Contact forces on a line: energy bounds for AAAABC with masses 1 : 6 : 1

Particles on a continuous line, at zero total momentum, have H = Σpᵢ²/2mᵢ − Σgᵢⱼ δ(xᵢ − xⱼ), with ħ = 1, masses m_A = 1, m_B = 6 and m_C = 1, and couplings g_AA = 0, g_AB = 3, g_AC = 4 and g_BC = 1. Like particles are bosons. Bound the bottom E of the spectrum of AAAABC, and test its stability.

Bounds given as decimals are rounded outwards (lower ones down, upper ones up), and decimal values of ε down. Percentages come from the printed numbers.

Pairs. If the kinetic energy is shared out as Σaᵢⱼpᵢⱼ², with pᵢⱼ conjugate to xᵢ − xⱼ, each attractive pair contributes at least −g²/4a. With μ the reduced mass, the naive a = 1/(10μ) drops the pairs' overall motion, and Hall and Post's a = (mᵢ + mⱼ)/(2μΣm) does not. Their optimized version also mixes spectators' momenta into each pᵢⱼ (particles are numbered alphabetically). Percentages are gaps to the best upper bound, relative to its size.
The attractive pairs AB, AC and BC get a = (7/60, 1/5, 7/60) and E ≥ 4 × (−135/7) + 4 × (−20) − 15/7 = −1115/7 (231%), or a = (49/132, 2/11, 49/132) and E ≥ 4 × (−297/49) + 4 × (−22) − 33/49 = −5533/49 (135%). With p₁₅ = (p₁ − p₅)/2 − (57/160)(p₂ + p₃ + p₄) − (1/4)p₆, p₁₆ = (p₁ − p₆)/2 − (33/208)(p₂ + p₃ + p₄) − (1/13)p₅ and p₅₆ = (p₅ − p₆)/2 + (3/16)(p₁ + p₂ + p₃ + p₄), the shares can be a = (0.3579, 0.5467, 0.1024), rounded down, and E ≥ −56.86 (18%).

Orderings. Cut space into the orderings of the particles, and split each contact's g into shares y and y′ for the two orderings that meet there. In one ordering, give the particles numbers u that step up by y from left to right. Completing the squares |∂ᵢΨ + 2mᵢuᵢΨ|², with Σmu shifted to 0, absorbs those shares and leaves the energy ε = −2[Σmu² − (Σmu)²/Σm], so E ≥ min ε. One choice is y = g/2. Another is Barta's, 2mᵢuᵢ = −∂ᵢ ln ψ for ψ = exp(−Σκᵢⱼ|xᵢ − xⱼ|) with κ = μg, and then ε is ψ's local energy. Mirror images are counted together.
Here κ = 0 (AA), 18/7 (AB), 2 (AC) and 6/7 (BC).
ordering | ε for y = g/2 | 2mu from ψ | its ε
AAAABC | −13 | −32/7, −32/7, −32/7, −32/7, 66/7, 62/7 | −619/7
AAAACB | −335/11 | −32/7, −32/7, −32/7, −32/7, 50/7, 78/7 | −3805/49
AAABAC | −467/11 | −32/7, −32/7, −32/7, 30/7, 4/7, 62/7 | −3541/49
AAABCA | −287/11 | −32/7, −32/7, −32/7, 30/7, 34/7, 32/7 | −2701/49
AAACAB | −1391/11 | −32/7, −32/7, −32/7, 22/7, −4/7, 78/7 | −2293/49
AAACBA | −383/11 | −32/7, −32/7, −32/7, 22/7, 6, 32/7 | −2437/49
AABAAC | −443/11 | −32/7, −32/7, −6/7, 4/7, 4/7, 62/7 | −2965/49
AABACA | −971/11 | −32/7, −32/7, −6/7, 4/7, 34/7, 32/7 | −2125/49
AABCAA | −367/11 | −32/7, −32/7, −6/7, 6/7, 32/7, 32/7 | −2069/49
AACAAB | −1087/11 | −32/7, −32/7, −6/7, −4/7, −4/7, 78/7 | −1565/49
AACABA | −1279/11 | −32/7, −32/7, −6/7, −4/7, 6, 32/7 | −1709/49
ABAAAC | −383/11 | −32/7, −6, 4/7, 4/7, 4/7, 62/7 | −2605/49
ABAACA | −863/11 | −32/7, −6, 4/7, 4/7, 34/7, 32/7 | −1765/49
ACAAAB | −719/11 | −32/7, −34/7, −4/7, −4/7, −4/7, 78/7 | −1621/49
BAAAAC | −287/11 | −78/7, 4/7, 4/7, 4/7, 4/7, 62/7 | −2461/49
Halving is limited by AAACAB, where u = (0, 0, 0, 2, 4, 11/2) and E ≥ −2[403/2 − 39²/11] = −1391/11 (163%). Barta's choice is limited by AAAABC, and gives E ≥ −619/7 (84%).

Best shares. Maximizing min ε, with y + y′ ≥ g at each contact, is a convex problem, whose solution is rounded here. The last column compares its multipliers with the orderings' probabilities in the best one-term trial state, each rounded so that they add up to 1.
ordering | y | ε | probability
AAAABC | 0, 0, 0, 2.47, 2.3 | −48.95 | 0.050 / 0.035
AAAACB | 0, 0, 0, 4.12, −1.3 | −48.90 | 0.027 / 0.023
AAABAC | 0, 0, 2.11, 0.53, 2.83 | −48.78 | 0.082 / 0.063
AAABCA | 0, 0, 2.38, 1.38, 1.17 | −48.93 | 0.103 / 0.101
AAACAB | 0, 0, 2.64, −0.12, 0.97 | −48.95 | 0.030 / 0.033
AAACBA | 0, 0, 3.17, −0.38, 2.03 | −48.78 | 0.079 / 0.081
AABAAC | 0, 1.81, 0.89, 0, 3.21 | −48.97 | 0.088 / 0.074
AABACA | 0, 2.03, 0.62, 1.81, 0.79 | −48.92 | 0.114 / 0.119
AABCAA | 0, 2.22, 0.5, 2.19, 0 | −48.79 | 0.116 / 0.122
AACAAB | 0, 1.39, 1.36, 0, 1.11 | −48.73 | 0.032 / 0.039
AACABA | 0, 1.74, 0.83, 0.78, 1.89 | −49.01 | 0.085 / 0.096
ABAAAC | 1.54, 1.19, 0, 0, 3.5 | −49.03 | 0.061 / 0.058
ABAACA | 1.72, 0.97, 0, 2.26, 0.5 | −49.00 | 0.081 / 0.094
ACAAAB | 0.27, 2.61, 0, 0, 1.28 | −49.01 | 0.030 / 0.038
BAAAAC | 1.46, 0, 0, 0, 3.73 | −48.81 | 0.022 / 0.024
So E ≥ −49.03, and with six decimals in y, E ≥ −48.90 (1.7%, 0.1 s).

Upper bounds. The state exp(−Σ c × gap between neighbours) is continuous if each rate c depends only on the two groups that the gap separates, and an ordering then has weight Π1/c, as does its mirror image.
Barta's ψ has c = 32/7 (A|AAABC), 78/7 (B|AAAAC), 62/7 (C|AAAAB), 64/7 (AA|AABC), 74/7 (AB|AAAC), 66/7 (AC|AAAB), 128/7 (BC|AAAA), 96/7 (AAA|ABC) and 10 (AAB|AAC), and the weighted mean of its ε gives E ≤ −47.11. Rates (4.9, 12, 7.9, 9.4, 12, 9.6, 17, 13, 11) give −47.74, and a sum of six such terms gives −48.06 (5.4 s).

Result. The same method bounds the fragments, whose energies are the break-up thresholds. For the whole cluster, −48.90 ≤ E ≤ −48.06. The thresholds obey E(AAABC) ≥ −35.33, E(AABC) + E(AA) ≥ −22.46, E(AAAAC) ≥ −18.68 and E(AAAC) + E(AB) ≥ −17.36, and the rest are no lower than the last, so AAAABC is stable by at least 12.